Testing second-order perturbation theory for a quadratic-plus-quartic potential in three dimensions

(a) A particle in three dimensions has H = −∇² + V with V = r⁴/5 + 5r²/3 (ħ²/2m = 1). E₀ is its lowest energy. Let C be the energy through second order in P = r⁴/5 + 2r²/3. First order is too high and the second-order term is negative, which suggests E₀ ≥ C. Prove or refute this.
(b) As in (a), with V = r⁴/5 + 14r²/3.

Bounds are rounded outwards (lower ones down, upper ones up), energy variances are rounded up, and in the proof C is rounded towards E₀. Gaps and percentages come from the rounded numbers as printed.

(a) The ground state has no node, so work among radial states. Here ∇²ψ = ψ″ + 2ψ′/r, with weight r².

Without P the state is φ = e^(−r²/2), at energy 3. Averaging over the normalized φ², ⟨rⁿ⁺²⟩/⟨rⁿ⟩ = (n + 3)/2, so ⟨r²⟩ = 3/2, ⟨r⁴⟩ = 15/4, ⟨r⁶⟩ = 105/8 and ⟨r⁸⟩ = 945/16. Then the first order is ⟨r⁴/5 + 2r²/3⟩ = 3/4 + 1 = 7/4. The correction gφ solves −∇²g + 2rg′ = −r⁴/5 − 2r²/3 + 7/4, and matching powers gives g = −r⁴/40 − 7r²/24. The second order is
  ⟨g(P − 7/4)⟩ = ⟨−r⁸/200 − 3r⁶/40 − 217r⁴/1440 + 49r²/96⟩ = −189/640 − 63/64 − 217/384 + 49/64 = −259/240
so C = 3 + 7/4 − 259/240 = 881/240 < 3.671.

For real W(r), integrating ‖ψ′ + Wψ‖² by parts gives H = A†A + U, with A = d/dr + W and U = V + div W − W², where div W = W′ + 2W/r (it is enough to treat ψ that vanish near r = 0). As A†A ≥ 0, E₀ ≥ inf U, and a number lies under U if the difference can be written with no negative term. With W = ar, U = r⁴/5 + (5/3 − a²)r² + 3a, and inf U is largest near a = 1.44. For W = 3r/2,
  div W = 9/2 and W² = 9r²/4
  U = r⁴/5 − 7r²/12 + 9/2
  U − 65/16 = r⁴/5 − 7r²/12 + 7/16 = (1/5)(r² − 35/24)² + 7/576 ≥ 0
so E₀ ≥ 65/16 > 4.062. That exceeds C, so the claim is true here.

Upper bound. The mean energy of any trial state is at least E₀. The state ψ = e^(−ar²/2) has ⟨rⁿ⁺²⟩/⟨rⁿ⟩ = (n + 3)/(2a), and kinetic energy 3a/2. So ⟨H⟩ = 3a/2 + 3/(4a²) + 5/(2a), which has a minimum near a = 1.52, and a = 3/2 gives E₀ ≤ 9/4 + 1/3 + 5/3 = 17/4 = 4.25.

So 4.062 ≤ E₀ ≤ 4.250, a gap of 4.4% of the zero-point energy. Numerically (uncertified) E₀ ≈ 4.2453. On the same scale the lower bound misses it by 4.3%, and the upper by 0.11%. C ≈ 3.6708 lies below the numerical E₀ by 14% of that scale.

(b) Without P the state is φ = e^(−r²), at energy 6. Averaging over the normalized φ², ⟨rⁿ⁺²⟩/⟨rⁿ⟩ = (n + 3)/4, so ⟨r²⟩ = 3/4, ⟨r⁴⟩ = 15/16, ⟨r⁶⟩ = 105/64 and ⟨r⁸⟩ = 945/256. Then the first order is ⟨r⁴/5 + 2r²/3⟩ = 3/16 + 1/2 = 11/16. The correction gφ solves −∇²g + 4rg′ = −r⁴/5 − 2r²/3 + 11/16, and matching powers gives g = −r⁴/80 − 11r²/96. The second order is
  ⟨g(P − 11/16)⟩ = ⟨−r⁸/400 − r⁶/32 − 781r⁴/11520 + 121r²/1536⟩ = −189/20480 − 105/2048 − 781/12288 + 121/2048 = −499/7680
so C = 6 + 11/16 − 499/7680 = 50861/7680 < 6.62253.

Let E₁ be the next level in this sector. The harmonic potential V₀ = 49r²/9 has levels eₙ = (7/3)(4n + 3). Since
  V − V₀ + 4/5 = r⁴/5 − 7r²/9 + 4/5 = (1/5)(r² − 2)² + r²/45 ≥ 0
min–max gives E₁ ≥ 49/3 − 4/5 = 233/15 > 15. If E₁ ≥ ρ, then (H − E₀)(H − ρ) ≥ 0, so a state of mean energy η < ρ and variance σ² gives Temple's bounds η − σ²/(ρ − η) ≤ E₀ ≤ η.

For ψ = φ = e^(−9r²/8), (H − 27/4)ψ = (r⁴/5 − 19r²/48)φ. Averaging over the normalized φ², ⟨rⁿ⁺²⟩/⟨rⁿ⟩ = 2(n + 3)/9, so ⟨r²⟩ = 2/3, ⟨r⁴⟩ = 20/27, ⟨r⁶⟩ = 280/243 and ⟨r⁸⟩ = 560/243. Then
  (ψ, (H − 27/4)ψ) = ⟨r⁴/5 − 19r²/48⟩ = 4/27 − 19/72 = −25/216
  ‖(H − 27/4)ψ‖² = ⟨r⁸/25 − 19r⁶/120 + 361r⁴/2304⟩ = 112/1215 − 133/729 + 1805/15552 = 6019/233280
so η = 27/4 − 25/216 = 1433/216 and σ² = 6019/233280 − (25/216)² < 0.0125. Thus E₀ ≥ 1433/216 − 0.0125/(15 − 1433/216) > 6.63276. That exceeds C, so the claim is true here.

So 6.63276 ≤ E₀ ≤ 6.63426, a gap of 0.023% of the zero-point energy. Numerically (uncertified) E₀ ≈ 6.633577. On the same scale the lower bound misses it by 0.012%, and the upper by 0.010%. C ≈ 6.622526 lies below the numerical E₀ by 0.17% of that scale.